The best shape of cluster for the Kondo lattice model on the simple hexagonal lattice at n = 3/2

Spin-½ electrons move on an infinite three-dimensional lattice. Each site i also has a localized spin ½, labelled i′. The bond vectors, in the lattice basis, are of two types:
  α: (1,0,0), (0,1,0), (1,1,0), with t = 1
  β (between layers): (0,0,1), with t = 0.5
Each site has eight bonds.

  H = −Σ_bonds t T_ij + Σ_sites J_K S_i·S_i′,

with T_ij = Σ_σ (c†_iσ c_jσ + h.c.), n_i = n_i↑ + n_i↓ and S_i the spin at i. Here J_K = 3. There are n = 3/2 electrons per site, and e is the ground-state energy per site.

Which of these clusters of five sites gives the highest lower bound on e? Sites are named by position, so 100 is the site at (1,0,0).
  (a) 011 101 110 111 221
  (b) 000 001 010 011 110
  (c) 000 001 010 110 120
  (d) 000 001 010 100 110

Bounds are rounded outwards (lower ones down, upper ones up), and a tiny safety margin can shift even round values. Gaps come from the printed numbers.

Averaging a ground state over the lattice's symmetries keeps its energy and gives equivalent terms equal means. So if a cluster operator h has the same total coefficient, for each type of term, as one cell of H − μ Σ n_i, then e − 1.5μ = ⟨h⟩, which is at least the lowest level λ of h over all sectors of particle number and Sᶻ. Each bound has its own best μ, and a cluster's means refer to a mixture of the lowest states of h with the right density. A cell has three α bonds and one β bond, so with the sites numbered as listed, equal weights are:
cluster | bonds | shape | weight of a bond (α, β) | of a site
(a) | α 14 24 45, β 34 | star | 1, 1 | 1/5
(b) | α 13 15 24 35, β 12 34 | triangle, 4-ring | 3/4, 1/2 | 1/5
(c) | α 13 14 34 35 45, β 12 | two triangles, one dangling site | 3/5, 1 | 1/5
(d) | α 13 14 15 35 45, β 12 | two triangles, one dangling site | 3/5, 1 | 1/5

Upper bounds come from trial states. Uncorrelated sites, filled at random so as to minimize just the on-site terms, have energy −1.125. A Fermi sea among frozen local spins (hardly any net spin) gives e ≤ −1.4996. Separate rods holding 1/2 of the bonds, in matrix-product states of bond dimension 120, give e ≤ −1.7372. A gap is the distance from a lower bound to −1.7372, relative to the energy −1.125 + 1.7372 = 0.6122 gained over the uncorrelated sites.

Each bound is at its best μ. N lists the particle numbers in one optimal mixture, with uncertified probabilities.
cluster | equal weights | optimized weights | gap | N | seconds
(a) | −3.9015 | −3.2893 | 254% | 6 (0.01), 7 (0.48), 8 (0.51) | 2
(b) | −2.9334 | −2.6868 | 155% | 7 (0.50), 8 (0.50) | 2
(c) | −2.7961 | −2.6286 | 146% | 7 (0.50), 8 (0.50) | 2
(d) | −2.8225 | −2.6152 | 143% | 7 (0.50), 8 (0.50) | 2

Cluster (d) is best after optimization, while with equal weights (c) is best. Here a cluster with more bonds always gives the better optimized bound. Reweighting helps (a) most, by 0.6122.

The weights of (a), at μ = 3.12, round to
  h = −3(T_14 + T_24 + T_45)/3 − 0.5 T_34 + 0.83(S_1·S_1′ + S_2·S_2′ + S_5·S_5′)/3 + 2.17 S_4·S_4′ − 0.64(n_1 + n_2 + n_5)/3 − 2.48 n_4.
With 0, 1, 2, … electrons the lowest levels are about 0.00, −4.81, −7.06, −7.47, −7.84, −7.969, −7.971, −7.970, −7.969, −7.56, −6.24. The proved minimum gives e ≥ −7.9707 + 3.12 × 1.5 = −3.2907. A separate certificate, not shown, has less rounded coefficients, and its own minimum over all particle numbers gives −3.2893.

The weights of (c), at μ = 4.09, round to
  h = −1.4(T_13 + T_14)/2 − 0.76 T_34 − 0.84(T_35 + T_45)/2 − 0.5 T_12 + 1.21 S_1·S_1′ + 0.55 S_2·S_2′ + 0.91(S_3·S_3′ + S_4·S_4′)/2 + 0.33 S_5·S_5′ − 1.3 n_1 − 0.42 n_2 − 1.93(n_3 + n_4)/2 − 0.44 n_5.
The levels are about 0.00, −3.11, −5.49, −6.86, −7.75, −8.27, −8.65, −8.765, −8.763, −8.67, −8.18. The proved minimum gives e ≥ −8.7647 + 4.09 × 1.5 = −2.6297. A separate certificate with less rounded coefficients gives −2.6286.

For (d), at μ = 3.81, h is the sum over rows of the coefficient times the average of the operators.
operators | equal share | mean at equal shares (uncertified) | optimized coefficient, rounded
T_ij on α bonds, total −3:
  T_13, T_14 | 2/5 | 0.67 | −1.19
  T_15 | 1/5 | 0.26 | −0.9
  T_35, T_45 | 2/5 | 0.66 | −0.91
S_i·S_i′, total 3:
  S_1·S_1′ | 1/5 | −0.33 | 1.01
  S_2·S_2′ | 1/5 | −0.07 | 0.52
  S_3·S_3′, S_4·S_4′ | 2/5 | −0.19 | 0.97
  S_5·S_5′ | 1/5 | −0.40 | 0.5
n_i, total −3.81:
  n_1 | 1/5 | 1.27 | −1.51
  n_2 | 1/5 | 1.81 | −0.38
  n_3, n_4 | 2/5 | 1.54 | −1.02
  n_5 | 1/5 | 1.34 | −0.9
The terms that leave no choice add −0.5 T_12.
The levels are about 0.00, −3.20, −5.56, −6.46, −7.25, −7.92, −8.295, −8.332, −8.330, −8.11, −7.62. The proved minimum gives e ≥ −8.3317 + 3.81 × 1.5 = −2.6167. A separate certificate with less rounded coefficients gives −2.6152. Equal weights let ⟨n_2⟩ exceed ⟨n_1⟩ by 0.54, and the optimum brings both to about 1.50.

The gap 0.8780 of (d) splits among the terms of H by the difference of their uncertified means:
term | coefficient per site | mean in the bound | in the best trial state | part of the gap
T_ij on α bonds | −3 | 0.464 | 0.234 | 0.690
T_ij on β bonds | −0.5 | 0.766 | 0.000 | 0.383
S_i·S_i′ | 3 | −0.280 | −0.345 | −0.195

Two shapes can share H, each adding its own λ. Pairing (d) with (c) gains nothing at this precision. No other pair was tried.

Result: −2.6152 ≤ e ≤ −1.7372, a gap of 143%. The lower bound comes from the separate certificate for cluster (d). The best mean-field energy found, −1.4996, is too high by 0.2376 to 1.1156.

With J_K set to zero, the optimized bounds become (a) −3.1225, (b) −2.0001, (c) −2.0001 and (d) −2.0001, so now (b), (c) and (d) tie for best.